Thermal correlation of the spin-½ XXZ model on the sawtooth chain at T = 20

The infinite sawtooth chain has sites A and B in each cell (x). The bonds are A–A(1), A–B, A–B(−1) and their translates, where a bare letter means cell 0. Each site has Pauli matrices X, Y, Z, and H is the sum of −XᵢXⱼ − YᵢYⱼ − 4 ZᵢZⱼ over bonds. Bound ⟨Z₁Z₂⟩, where spin 1 is on A and spin 2 is on A(1), in any equilibrium state at temperature T = 20 that has all of H's symmetries.

Bounds are rounded outwards (lower ones down, upper ones up), unless marked "about". Gaps come from the printed numbers.

In equilibrium no local operator a can lower the free energy, which gives the energy–entropy balance ⟨a†[H,a]⟩/T ≥ ⟨a†a⟩ ln(⟨a†a⟩/⟨aa†⟩). The right side is convex, and so at least its tangent (1 + t)⟨a†a⟩ − c⟨aa†⟩ whenever c ≥ eᵗ.

Number the nearby sites 3 = A(−1), 4 = B, 5 = B(−1), 6 = A(2), 7 = B(1). Then [H, X₁] = 2iZ₁Y₂ + 2iZ₁Y₃ − 8iY₁Z₂ − 8iY₁Z₃ + 2iZ₁Y₄ − 8iY₁Z₄ + 2iZ₁Y₅ − 8iY₁Z₅ and [H, Z₁] = 2iY₁X₂ + 2iY₁X₃ − 2iX₁Y₂ − 2iX₁Y₃ + 2iY₁X₄ − 2iX₁Y₄ + 2iY₁X₅ − 2iX₁Y₅, and so on. Symmetry, with complex conjugation, reduces the averages needed below to m₁ = ⟨Z₁Z₂⟩, m₂ = ⟨X₁X₂⟩, m₃ = ⟨X₁X₄⟩, m₄ = ⟨Z₁Z₄⟩, m₅ = ⟨Z₂Z₃⟩, m₆ = ⟨Z₂Z₅⟩, m₇ = ⟨X₂X₃⟩ and m₈ = ⟨X₂X₅⟩. Each inequality is scaled to whole numbers.

For a lower bound:
a = X₁X₂ − Y₁Y₂ has ⟨a†a⟩ = 2 + 2m₁, ⟨aa†⟩ = 2 + 2m₁ and ⟨a†[H,a]⟩ = 32m₁ + 8m₂ + 16m₃ + 96m₄ + 32m₅ + 32m₆, and with t = 0, c = 1 gives 4m₁ + m₂ + 2m₃ + 12m₄ + 4m₅ + 4m₆ ≥ 0.
a = X₂ − X₁ − iY₁Z₂ + iZ₁Y₂ has ⟨a†a⟩ = 4 − 4m₁ − 8m₂, ⟨aa†⟩ = 4 + 4m₁ and ⟨a†[H,a]⟩ = −40 + 72m₁ + 96m₂ + 16m₃ + 32m₄ − 32m₅ − 32m₆ − 16m₇ − 16m₈, and with t = 0, c = 1 gives −5 + 29m₁ + 32m₂ + 2m₃ + 4m₄ − 4m₅ − 4m₆ − 2m₇ − 2m₈ ≥ 0.
a = X₂ + X₁ + iY₁Z₂ + iZ₁Y₂ has ⟨a†a⟩ = 4 − 4m₁ + 8m₂, ⟨aa†⟩ = 4 + 4m₁ and ⟨a†[H,a]⟩ = −24 + 56m₁ − 32m₂ + 48m₃ + 32m₄ − 32m₅ − 32m₆ + 16m₇ + 16m₈, and with t = 1/2, c = 5/3 gives −2 + 58m₁ − 51m₂ + 9m₃ + 6m₄ − 6m₅ − 6m₆ + 3m₇ + 3m₈ ≥ 0.
The positive operator (1 − X₂X₄)(1 − Y₂Y₄) gives 1 − 2m₃ − m₄ ≥ 0.
The positive operator (1 − Z₂Z₄)(1 − Z₁Z₄) gives 1 + m₁ − 2m₄ ≥ 0.
Added with weights 6, 3, 2, 18, 38, these make 37 + 265m₁ + 2m₄ ≥ 0. As no m exceeds 1 in size, m₁ ≥ −39/265, about −0.147.

For an upper bound:
a = X₁X₂ + Y₁Y₂ has ⟨a†a⟩ = 2 − 2m₁, ⟨aa†⟩ = 2 − 2m₁ and ⟨a†[H,a]⟩ = 32m₁ + 8m₂ + 16m₃ + 32m₄ − 32m₅ − 32m₆, and with t = 0, c = 1 gives 4m₁ + m₂ + 2m₃ + 4m₄ − 4m₅ − 4m₆ ≥ 0.
a = X₂ + X₁ − iY₁Z₂ − iZ₁Y₂ has ⟨a†a⟩ = 4 + 4m₁, ⟨aa†⟩ = 4 − 4m₁ + 8m₂ and ⟨a†[H,a]⟩ = 24 + 56m₁ + 16m₂ + 32m₃ + 96m₄ + 32m₅ + 32m₆, and with t = 3/2, c = 9/2 gives 23 − 63m₁ + 92m₂ + 4m₃ + 12m₄ + 4m₅ + 4m₆ ≥ 0.
a = X₂ − X₁ + iY₁Z₂ − iZ₁Y₂ has ⟨a†a⟩ = 4 + 4m₁, ⟨aa†⟩ = 4 − 4m₁ − 8m₂ and ⟨a†[H,a]⟩ = 40 + 72m₁ + 16m₂ + 32m₃ + 96m₄ + 32m₅ + 32m₆, and with t = 3/2, c = 9/2 gives 25 − 61m₁ − 88m₂ + 4m₃ + 12m₄ + 4m₅ + 4m₆ ≥ 0.
The positive operator (1 − X₂X₄)(1 − Y₂Y₄) gives 1 − 2m₃ − m₄ ≥ 0.
The positive operator (1 − Z₂Z₄)(1 − Z₁Z₄) gives 1 + m₁ − 2m₄ ≥ 0.
Added with weights 25, 12, 13, 75, 162, these make 838 − 1287m₁ − 15m₂ + m₄ ≥ 0. As no m exceeds 1 in size, m₁ ≤ 854/1287, about 0.664.

Imposing this for every a on k connected sites, at 12 equally spaced t up to ±1.1, with stationarity and positive density matrices on k + 1 sites, is a semidefinite program. Gaps are relative to a 14-site cluster's uncertified 0.23.
k | shapes of k sites | unknown averages | m₁ ≥ | m₁ ≤ | gap | time
1 | 2 | 4 | −1.000 | 1.000 | 870% | 0.6 s
2 | 2 | 10 | −0.011 | 0.469 | 209% | 0.3 s
3 | 4 | 67 | 0.125 | 0.357 | 101% | 3 s

At k = 3, the range is [−1.000, 1.000] without the balance inequalities, [0.103, 0.928] with only the negative t, [0.101, 0.361] with only the positive t, and [0.114, 0.375] with four t up to ±0.9. Leaving out stationarity changes neither end by as much as 0.001. At other temperatures, with the t spaced to suit, it is [0.046, 0.060] at T = 80, [0.083, 0.140] at T = 40, [0.106, 0.811] at T = 10 and [0.096, 0.993] at T = 5.